Ground state of 3 logarithmic charges on the half-line x > −2 beside 2 fixed charges

3 classical unit charges move on the half-line x > −2, with the pair energy −ln|x − x′|. Each also has the energy U(x) = x − (3/2) ln|x + 2| − 5 ln|x|, from a uniform field, a charge 3/2 fixed at −2 and a charge 5 fixed at 0. Find the lowest energy E₀, and how many charges lie on each side of 0.

Bounds, including the cost of any other n, are rounded outwards (lower ones down, upper ones up). Gaps come from the printed bounds.

With the order fixed, and the number n of charges left of 0, every term is convex, so the energy lies above its tangent plane and a stationary point is that sector's minimum. Following Stieltjes, let y = Π(x − x_i). The force on x_i from the other mobile charges is y″/(2y′), and must equal U′ = 1 − (3/2)/(x + 2) − 5/x. So (x² + 2x)y″ + (−2x² + 9x + 20)y′ vanishes at all 3 zeros of y, and is a multiple of y. The leading power fixes the factor as −6x + λ, with λ still free.

Moving −6xy to the left leaves a tridiagonal eigenvalue problem for λ:
1 ↦ 6x
x ↦ 4x² + 9x + 20
x² ↦ 2x³ + 20x² + 44x
x³ ↦ 33x³ + 72x²
The leading minors of λ minus this matrix, by the three-term recursion, are
λ
λ² − 9λ − 120
λ³ − 29λ² − 116λ + 2400
λ⁴ − 62λ³ + 697λ² + 7524λ − 61920

The last has 4 real roots. Each gives a y with a different n, as isolating its zeros in interval arithmetic shows, so every sector is covered. Σx and E use the unrounded zeros.
λ | Σx | zeros | n | E, at least
−9.841 | 21.42 | 3.985, 6.801, 10.635 | 0 | −20.922519
6.379 | 13.311 | −1.648, 5.489, 9.469 | 1 | −19.8102
23.516 | 4.742 | −1.765, −1.358, 7.865 | 2 | −14.1251
41.946 | −4.473 | −1.825, −1.534, −1.114 | 3 | −3.7758
Each sector attains its E, so −20.922519 ≤ E₀ ≤ −20.922518, with n = 0. Any other n costs at least 1.1 more. For n = 0, y ≈ x³ − 21.42x² + 141.8x − 288.2.

Cluster bounds, for comparison. Averaging over all subsets of m charges, E is 6/(m(m − 1)) times the mean energy of a subset in the weaker field tU, with t = (m − 1)/2. The same equation gives a subset's minimum. The last column is the gap per pair, relative to the unit coupling.
m | t | best positions | minimum | factor | lower bound | gap
2 | 1/2 | 4.413, 9.866 | −7.23979 | 3 | −21.720 | 27%